Ground state of 8 logarithmic charges on the interval (0, 1) beside 2 fixed charges

8 classical unit charges move on the interval (0, 1), with the pair energy −ln|x − x′|. Each also has the energy U(x) = −ln|x| − (3/2) ln|x − 1|, from a charge 1 fixed at 0 and a charge 3/2 fixed at 1. Find the lowest energy E₀, and how close small clusters come to it from below.

Bounds are rounded outwards (lower ones down, upper ones up). Gaps come from the printed bounds.

With the order fixed, every term is convex, so the energy lies above its tangent plane and a stationary point is that sector's minimum. Following Stieltjes, let y = Π(x − x_i). The force on x_i from the other mobile charges is y″/(2y′), and must equal U′ = −1/x − (3/2)/(x − 1). So (x² − x)y″ + (5x − 2)y′ vanishes at all 8 zeros of y, and is a multiple of y. The leading power fixes the factor as 96.

The operator acts as x ↦ 5x − 2, x² ↦ 12x² − 6x, x³ ↦ 21x³ − 12x², x⁴ ↦ 32x⁴ − 20x³, x⁵ ↦ 45x⁵ − 30x⁴, x⁶ ↦ 60x⁶ − 42x⁵, x⁷ ↦ 77x⁷ − 56x⁶, x⁸ ↦ 96x⁸ − 72x⁷. Matching powers from the top, each coefficient is the one before times −72/19, −14/9, −14/17, −15/32, −4/15, −1/7, −6/91, −1/48, so y is proportional to the shifted Jacobi polynomial 8398x⁸ − 31824x⁷ + 49504x⁶ − 40768x⁵ + 19110x⁴ − 5096x³ + 728x² − 48x + 1, with zeros at 0.037, 0.119, 0.24, 0.386, 0.543, 0.697, 0.832, 0.935.

The energy needs only symmetric functions. The discriminant Π(x_i − x_j)² is 2¹³·5⁷·7⁷·13⁻⁸·17⁻¹²·19⁻¹⁴, while |y(0)| = 2⁻¹·13⁻¹·17⁻¹·19⁻¹ and |y(1)| = 2⁻¹·5·13⁻¹·17⁻¹·19⁻¹. So
E₀ = −4 ln 2 − 5 ln 5 − 3.5 ln 7 + 6.5 ln 13 + 8.5 ln 17 + 9.5 ln 19,
which lies between 51.096190 and 51.096191.

Cluster bounds, for comparison. Averaging over all subsets of m charges, E is 56/(m(m − 1)) times the mean energy of a subset in the weaker field tU, with t = (m − 1)/7. The same equation gives a subset's minimum. The last column is the gap per pair, relative to the unit coupling.
m | t | polynomial | best positions | minimum | factor | lower bound | gap
2 | 1/7 | 38x² − 36x + 3 | 0.092, 0.855 | 1.06820 | 28 | 29.909 | 76%
3 | 2/7 | 1178x³ − 1674x² + 594x − 33 | 0.068, 0.463, 0.89 | 4.23985 | 28/3 | 39.571 | 41%
4 | 3/7 | 4085x⁴ − 7740x³ + 4644x² − 936x + 39 | 0.056, 0.299, 0.633, 0.907 | 9.44201 | 14/3 | 44.062 | 25%
5 | 4/7 | 27094x⁵ − 64170x⁴ + 53940x³ − 19140x² + 2610x − 87 | 0.048, 0.217, 0.464, 0.721, 0.918 | 16.70900 | 14/5 | 46.785 | 15%
6 | 5/7 | … | 0.043, 0.17, 0.358, 0.572, 0.774, 0.926 | 26.06386 | 28/15 | 48.652 | 8.7%
7 | 6/7 | … | 0.039, 0.14, 0.288, 0.464, 0.645, 0.808, 0.931 | 37.52244 | 4/3 | 50.029 | 3.8%